Quantum Max Cut on a graph with 6 vertices and 9 edges, with weights

On 6 qubits, hᵢⱼ = (1 − SWAPᵢⱼ)/2 projects on a singlet. Bound the top eigenvalue λ of Σ w hᵢⱼ over the 9 edges:
w = 3 on 1–2
w = 2 on 1–3, 2–3, 3–4, 3–6
w = 1 on 3–5, 4–5, 4–6, 5–6

Bounds are rounded outwards (lower ones down, upper ones up). Percentages come from the printed bounds, and the share of λ that the matching achieves is rounded down.

Any state's score bounds λ from below. A maximum cut, {1,4,6} | {2,3,5}, misses 2–3, 3–5, 4–6, and scores 11/2 as a product state. Singlets on the matching 1–2, 3–6, 4–5 leave 1/4 on the other edges, and score 6 + 9/4 = 8.25.

From above, a star of d edges has Σh ≤ (d+1)/2, so the positive parts of 2⟨h⟩ − 1 form a fractional matching. Its dual, yᵢ + yⱼ ≥ w with y = 5/2 on {2}, 3/2 on {3} and 1/2 on {1,4,5,6}, gives λ ≤ (15 + 6)/2 = 10.5.

Squares of Hermitian operators are nonnegative, and expand by h² = h and {hᵢⱼ, hᵢₖ} = (hᵢⱼ + hᵢₖ − hⱼₖ)/2. Images are under the 4 symmetries generated by (4 6) and (1 2).
  (3 − 2(h₁₂ + h₁₃ + h₂₃))² = 9 − 6(h₁₂ + h₁₃ + h₂₃), weight 2
  (3 − 2(h₃₄ + h₃₅ + h₄₅))² = 9 − 6(h₃₄ + h₃₅ + h₄₅), weight 1, 2 images
  (3 − 2(h₃₄ + h₃₆ + h₄₆))² = 9 − 6(h₃₄ + h₃₆ + h₄₆), weight 1
The weighted sum is ≥ 0, with constant 2×9 + 2×9 + 9 = 45. Each coefficient of −h should reach 6w:
  1–2: 2×6 = 12, short by 6
  1–3, 2–3: 2×6 = 12
  3–4, 3–6: 2×6 = 12
  3–5: 2×6 = 12
  4–5, 5–6: 6
  4–6: 6
Since h ≤ 1, λ ≤ (45 + 6)/6 = 8.5.

An eigenstate of total spin 0 attains this, so λ = 8.5 exactly, and the stars are 24% off. At level k of a hierarchy, a semidefinite program finds the best sum of squares of degree-k polynomials in Paulis or swaps:
  Pauli level 1 (8 moments): λ ≤ 9.5001, 12% off
  swap level 1 (25 moments): λ ≤ 8.50001, <0.001% off

Total spin 3 scores 0. For each lower total spin S, the top eigenvalue, and its bound from swap level 1 with ⟨hS²⟩ = S(S+1)⟨h⟩ imposed:
  S = 2, irrep [5,1], dimension 6 − 1 = 5: x/2 ≈ 5.468, where x³ − 17x² + 74x − 84 = 0; bound 5.468
  S = 1, irrep [4,2], dimension 15 − 6 = 9: 7.5; bound 7.501
  S = 0, irrep [3,3], dimension 20 − 15 = 5: 8.5; bound 8.501
Only S = 0 has a bound reaching λ.

By the printed squares alone, the matching achieves 8.25/8.5 ≥ 97.0% of λ.